³⁰Na in the d5/2–s1/2–d3/2 shell model with a contact force, spin 4

³⁰Na is modelled as three protons and eleven neutrons outside an inert ¹⁶O core, in the finite basis of the orbits 0d5/2, 1s1/2 and 0d3/2 at ε = 0, 0.9 and 5.1 MeV. They interact only through the contact force −C b³ δ(r₁ − r₂), for oscillator orbitals of length b, with C = 70 MeV for pairs of isospin 0 and 50 MeV for isospin 1. Bound E, the lowest of the 65 levels with spin I = 4.

Bounds are rounded outwards (lower ones down, upper ones up). Gaps come from the printed numbers, and each set of other percentages is rounded to sum to 100%, counting any unlisted rest.

Diagonal elements of the interaction V, in MeV:
d5/2–d5/2, J = 0…5: −2.50, −1.90, −0.57, −1.07, −0.24, −1.67
d5/2–s1/2, J = 2, 3: −0.56, −1.39 (T = 0) and −0.60, 0 (T = 1)
d5/2–d3/2, J = 1…4: −4.20, −1.67, −0.87, −1.67 (T = 0) and 0, −0.29, 0, −0.95 (T = 1)
s1/2–s1/2, J = 0, 1: −2.03, −2.85
s1/2–d3/2, J = 1, 2: −1.39, −0.83 (T = 0) and 0, −0.40 (T = 1)
d3/2–d3/2, J = 0…3: −1.67, −1.40, −0.33, −1.40
Between J = 0 pairs in d5/2, s1/2, d3/2, V ≈ [−2.50, −0.86, −2.04; −0.86, −2.03, −0.70; −2.04, −0.70, −1.67].

Average over all determinants of protons (d5/2)³, neutrons (d5/2)⁶ (s1/2)² (d3/2)³. Pair counts times means of the unrounded V, isospin 0 then 1, are 10.5·(−1.500) + 25.5·(−0.500) for d5/2–d5/2, 3·(−1.042) + 15·(−0.248) for d5/2–s1/2, 4.5·(−1.750) + 22.5·(−0.417) for d5/2–d3/2, 1·(−2.034) for s1/2–s1/2, 6·(−0.248) for s1/2–d3/2 and 3·(−0.556) for d3/2–d3/2. With Σε = 17.1, this centroid, taken without regard to spin, is −40.69.

H is the sum over 91 pairs of V + (ε₁ + ε₂)/13, whose lowest eigenvalues, with their (J, T), are at least −6.215 (1, 0), −4.379 (0, 1), −2.467 (3, 0), −2.230 (2, 0), −2.087 (1, 0), −2.023 (1, 0) and −1.667 (5, 0). So E ≥ 91·(−6.215) ≥ −565.57. By Yang's bound one pair state holds at most 14·12/(2·24) = 7/2 pairs, so filling the multiplets gives E ≥ (21/2)·(−6.215) + (21/2)·(−4.379) + (49/2)·(−2.467) + (35/2)·(−2.230) + (21/2)·(−2.087) + (21/2)·(−2.023) + 7·(−1.667) ≥ −265.53.

Minimizing ⟨H⟩ over two-body density matrices that obey necessary conditions gives a lower bound. Coupled to good angular momentum, the matrix has 63 entries, with ⟨I²⟩ = 20 (which fixes the spin only on average) and ⟨T²⟩ ≥ 20. D, Q and G require ⟨O†O⟩ ≥ 0 for O = aa, a†a† and a†a, and T1 and T2 require ⟨O†O + OO†⟩ ≥ 0 for a†a†a† and a†a†a, in blocks labelled by the rank and isospin of O. Where a row's optimum clearly violates a block not yet imposed, one is named. The last row gives up isospin averaging, to fix exactly Z = 3 valence protons.
conditions | blocks, largest size | E ≥ | gap | violated eigenvalue | time
D | 10, 5 | −264.74 | 3421% | G(1, 0): −16 | 20 ms
DQ | 20, 5 | −148.57 | 1631% | G(1, 0): −2.9 | 30 ms
DG | 22, 8 | −61.42 | 288% | Q(3, 0): −0.25 | 40 ms
DQG | 32, 8 | −53.03 | 159% | T2(3/2, 1/2): −0.20 | 40 ms
+T1 | 45, 22 | −50.40 | 118% | T2(3/2, 1/2): −0.21 | 0.1 s
+T2 | 60, 66 | −47.43 | 72% | – | 0.7 s
+sharp Z | 64, 130 | −43.23 | 7.6% | – | 22 s
From above, diagonalization (132 states, 30 ms) gives −42.74. So −43.23 ≤ E ≤ −42.74 MeV, with the lower bound from the +sharp Z row, whose own certificate isn't printed. Gaps to that upper bound are shares of 6.49 MeV, the depth of V's lowest eigenvalue.

In the trial state, the DQG certificate's squares make up its gap of 10.29 MeV (Q 62%, G 38%, D under 1%). Of its 12 G blocks, these matter most. Listed, from unrounded values, are the lowest eigenvalue at the DQ optimum, the MeV lost if the block is dropped, its squares' value in the trial state, and the main transitions in its leading square (where that is well determined).
block | eigenvalue | loss | value | transitions
(1, 0) | −2.93 | 16 | 1.42 | 52% d3/2→d5/2, 15% d3/2→d3/2, 11% s1/2→s1/2
(3, 0) | −1.23 | 8.2 | 1.20 | 73% d3/2→d5/2, 12% d5/2→d5/2, 11% d3/2→d3/2
(2, 0) | −2.27 | 6.5 | 1.30 | 50% s1/2→d5/2, 39% d3/2→s1/2, 5% d5/2→s1/2
(0, 0) | −0.39 | 0.0062 | 0.02 | –

The orbits' occupations (uncertified), and the number of pairs in the fullest J = 0 isotriplet:
optimum | d5/2 | s1/2 | d3/2 | pairs
DQ | 8.00 | 2.00 | 4.00 | 19.17
DQG | 7.80 | 2.34 | 3.86 | 1.52
+T1 | 7.52 | 2.32 | 4.16 | 1.28
+T2 | 8.05 | 2.58 | 3.37 | 1.78
diagonalization | 8.77 | 2.15 | 3.08 | 1.99

The lowest level of each of these spins, with the same H, has these two lower bounds and upper bound:
I | DQG | +T2, proton number fixed exactly | E ≤
0 | −54.72 | −44.79 | −42.22
1 | −54.73 | −45.17 | −43.51
2 | −54.42 | −44.85 | −43.22
3 | −53.86 | −44.19 | −43.35
4 | −53.03 | −43.23 | −42.74
5 | −51.92 | −41.95 | −40.84
6 | −50.58 | −40.19 | −40.15
These figures can't order I = 0, 2 or 3 against I = 1. Above the I = 1 level, I = 4 lies at 0.28 to 2.43, I = 5 lies at 1.56 to 4.33 and I = 6 lies at 3.32 to 5.02 MeV.